The hyperfine ground state of a trapped electron with 44 nuclei

A spin 1/2, S₁, has H = Σ A S₁·I (model values, MHz) with 6 × ¹⁹F (I = 1/2, A = 24), 6 × ¹⁹F (I = 1/2, A = 15), 8 × ³⁵Cl (I = 3/2, A = 6), 12 × ³⁹K (I = 3/2, A = 5) and 12 × ²³Na (I = 3/2, A = 3). Bound the lowest energy E₀.

Bounds are rounded outwards (lower ones down, upper ones up), term by term in the sums for δ. Errors come from the printed bounds.

E₀ is at least the sum of the minima of H's parts, and for spins a ≤ b a dot product lies between −a(b+1) and ab. Nucleus by nucleus, E₀ ≥ −6×24×(1/2)×(1/2 + 1) − 6×15×(1/2)×(1/2 + 1) − 8×6×(1/2)×(3/2 + 1) − 12×5×(1/2)×(3/2 + 1) − 12×3×(1/2)×(3/2 + 1) = −355.5.

Call the groups' total spins S₂ to S₆. A star of bonds has no sign problem, so by Perron–Frobenius the ground state has each at its largest size, K = 6×1/2 = 3 for S₂, 6×1/2 = 3 for S₃, 8×3/2 = 12 for S₄, 12×3/2 = 18 for S₅ and 12×3/2 = 18 for S₆. Lieb–Mattis gives its total spin, S = |3 + 3 + 12 + 18 + 18 − 1/2| = 107/2. The collinear state gives E₀ ≤ −(1/2)×(24×3 + 15×3 + 6×12 + 5×18 + 3×18) = −166.5, and group by group E₀ ≥ −24×(1/2)×(3 + 1) − 15×(1/2)×(3 + 1) − 6×(1/2)×(12 + 1) − 5×(1/2)×(18 + 1) − 3×(1/2)×(18 + 1) = −193.

Slice the couplings into nested layers, each with one coupling to a sum of spins S(…):
  9 S₁·S₂ ≥ −9×(1/2)×(3 + 1) = −18
  9 S₁·S(2,3) ≥ −9×(1/2)×(6 + 1) = −31.5
  S₁·S(2,3,4) ≥ −1×(1/2)×(18 + 1) = −9.5
  2 S₁·S(2,3,4,5) ≥ −2×(1/2)×(36 + 1) = −37
  3 S₁·S(2…6) ≥ −3×(1/2)×(54 + 1) = −82.5
So E₀ ≥ −178.5.

For spin 1/2 and A > 0 the ground state has every group up and the central spin down, mixed with single flip-flops. Its energy is −ΣAK/2 − δ, where the secular equation reads δ = Σ A²K/(2ΣAK + 2δ − A). Here 2ΣAK = 666 and A²K = 24²×3 = 1728, 15²×3 = 675, 6²×12 = 432, 5²×18 = 450, 3²×18 = 162. The right side falls with δ, so upper and lower bounds alternate, starting from half the largest A:
  δ ≤ 12 gives δ ≥ 1728/666 + 675/675 + 432/684 + 450/685 + 162/687 ≥ 2.594 + 1 + 0.631 + 0.656 + 0.235 = 5.116
  δ ≥ 5.116 gives δ ≤ 1728/652.232 + 675/661.232 + 432/670.232 + 450/671.232 + 162/673.232 ≤ 2.65 + 1.021 + 0.645 + 0.671 + 0.241 = 5.228
  δ ≤ 5.228 gives δ ≥ 1728/652.456 + 675/661.456 + 432/670.456 + 450/671.456 + 162/673.456 ≥ 2.6484 + 1.0204 + 0.6443 + 0.6701 + 0.2405 = 5.2237
  δ ≥ 5.2237 gives δ ≤ 1728/652.4474 + 675/661.4474 + 432/670.4474 + 450/671.4474 + 162/673.4474 ≤ 2.6485 + 1.0205 + 0.6444 + 0.6702 + 0.2406 = 5.2242
So E₀ ≥ −(666/4 + 5.2242) = −171.7242, and E₀ ≤ −171.7237.

From above, couple spins of sizes a and b to c (a ⊗ b → c), step by step. In a coupled state Sᵢ acts as gᵢS(X) (projection theorem), with g = 1 at first. Joining X to Y adds the energy G times the product S(X)·S(Y), where G = Σ A gᵢgⱼ over the bonds between them:
  Align S(2,3,4,5) to 36: g = 1/12 for spin 3, 1/3 for spin 12 and 1/2 for spin 18.
  S₁ with S(2,3,4,5), 1/2 ⊗ 36 → 71/2: product (1295.75 − 0.75 − 1332)/2 = −18.5, G = 24×(1/12) + 15×(1/12) + 6×(1/3) + 5×(1/2) = 7.75, energy −143.375; g scales by (0.75 − 18.5)/1295.75 = −1/73 and 74/73.
  S(1…5) with S₆, 71/2 ⊗ 18 → 107/2: product (2915.75 − 1295.75 − 342)/2 = 639, G = 3×(−1/73) = −3/73, energy −1917/73.
So E₀ ≤ −143.375 − 1917/73 < −169.63, with S = 107/2.

Diagonalizing 6 states certifies −171.7241 ≤ E₀ ≤ −171.7240 MHz. Measured from the upper end, and relative to the 5.224 that it gains below the collinear state, the errors are 3518% for nuclei, 407% for groups, 130% for layers, <0.01% for δ's lower bound on E₀ and 40% for the coupled state. At total Sᶻ = 107/2, ⟨Sᶻ⟩ ≈ −0.484 for S₁, 2.992 for S₂, 2.997 for S₃, 11.998 for S₄, 17.998 for S₅ and 17.999 for S₆.